Magnetization steps of spins 1 on a hexagonal antiprism

All 12 sites have spin s = 1. H = Σ J Sᵢ·Sⱼ over 24 bonds:
J = 1 on the path 1–2–…–12, 1–6, 1–7, 1–8, 2–8, 2–9, 3–9, 3–10, 4–10, 4–11, 5–11, 5–12, 6–12, 7–12
Bound the lowest energy E(S) of each total spin. With M the total Sᶻ, which M are provably the ground state's in H − hM?

Bounds on E(S) are rounded outwards (lower ones down, upper ones up). Gaps, steps and percentages come from the printed numbers.

The polarized state has E(12) = 24×1 = 24. A magnon Σ uᵢS⁻ᵢ lowers this by ε if εuᵢ = Σⱼ J sⱼ(uᵢ − uⱼ). Here Σⱼ J sⱼ is 4 on every site, which leads to ε(ε − 4)³(ε − 6)⁴(ε² − 6ε + 6)² = 0. The largest ε is 6 (4-fold). With each spin split into 2s spins 1/2, magnons are bosons whose hard cores and SᶻSᶻ repulsion (J > 0) only raise the energy, so E(12 − k) ≥ 24 − 6k, and ε is the saturation field. A mode with this ε has u = 1 on {1,3,5} and −1 on {2,4,6}, and 0 elsewhere.

For S = 4, split H − 2.5M into solvable pieces and their symmetry images, whose minima add up to a lower bound. S(A) sums the spins on the sites A, and a ⊗ b → c gives the sizes of two spins and of their sum. M′ is a piece's own M:
  0.5 S₁·S₂ − 0.5M′ is least at 1 ⊗ 1 → 0: 0.5×(−2) − 0.5×0 = −1 [12 images]
  0.25 S(1,2,8)² − 0.5M′ is least at spin 0: 0.25×0 − 0.5×0 = 0 [12 images]
Bonds in several pieces get their full J: 2×0.5 = 1 on 1–2, 1–7 (and bonds equivalent by symmetry). The pieces' fields total 5×0.5 = 2.5 on every site. Subtract the squares' s(s+1) terms, 18. The sum is −12×1 − 18 = −30, so at M = S, E(S) ≥ −30 + 2.5S.

A moment bound minimizes ⟨H⟩ requiring only ⟨O†O⟩ ≥ 0 for spin polynomials O of a given degree (at degree 3, scalars and vectors on connected sites), and that S² acts as S(S+1) in the moments used. From degree 2 it also uses two facts about a sector's lowest state: ⟨[H, Sᵢ·Sⱼ×Sₖ]⟩ = 0, and ⟨[O, [H, O]]⟩ ≥ 0 for O = Σ c Sᵢ·Sⱼ. At S = 4 the sizes are 6 (<0.1 s), 126 (0.1 s) and 779 (0.8 s) moments. Certified bounds on E(S), with the pieces retuned for each S:
S | multiplets | magnons ≥ | pieces ≥ | degree 1 ≥ | degree 2 ≥ | degree 3 ≥ | trial ≤
11 | 11 | 18.000 | 17.500 | 8.999 | 17.527 | 17.874 | 18.000
10 | 66 | 12.000 | 11.000 | 3.499 | 11.571 | 11.959 | 12.060
9 | 274 | 6.000 | 4.500 | −1.501 | 6.132 | 6.556 | 6.901
8 | 869 | 0.000 | −2.000 | −6.001 | 1.212 | 1.656 | 1.929
7 | 2211 | −6.000 | −7.000 | −10.001 | −3.182 | −2.753 | −2.223
6 | 4642 | −12.000 | −12.000 | −13.501 | −7.046 | −6.658 | −6.142
5 | 8162 | −18.000 | −16.000 | −16.501 | −10.369 | −10.030 | −9.384
4 | 12,078 | −24.000 | −20.000 | −19.001 | −13.135 | −12.827 | −12.406
3 | 14,938 | −30.000 | −22.500 | −21.001 | −15.330 | −15.026 | −14.469
2 | 15,026 | −36.000 | −24.000 | −22.501 | −16.953 | −16.647 | −16.211
1 | 11,298 | −42.000 | −25.500 | −23.501 | −18.010 | −17.705 | −17.282
0 | 4213 | −48.000 | −27.000 | −24.001 | −18.519 | −18.201 | −17.986

Relative to the spectrum's width, about 24 + 17.986 = 41.986, the worst gaps to the trial energies are 71% for magnons (at S = 0), 21% for pieces (at S = 0), 21% for degree 1 (at S = 11), 2.3% for degree 2 (at S = 5) and 1.5% for degree 3 (at S = 5).

M = S is lowest wherever its trial energy − hS is below the lower bound − hS′ of every other spin S′. That proves these steps below saturation:
  M = 0 between h = 0 and −17.705 + 17.986 = 0.281
  M = 10 between h = 12.06 − 6.556 = 5.504 and 18 − 12.06 = 5.94
The widest of these, at 5/6 of the full M, spans 7.3% of the saturation field. The table leaves M = 1, 2, 3, 4, 5, 6, 7, 8, 9 and 11 undecided.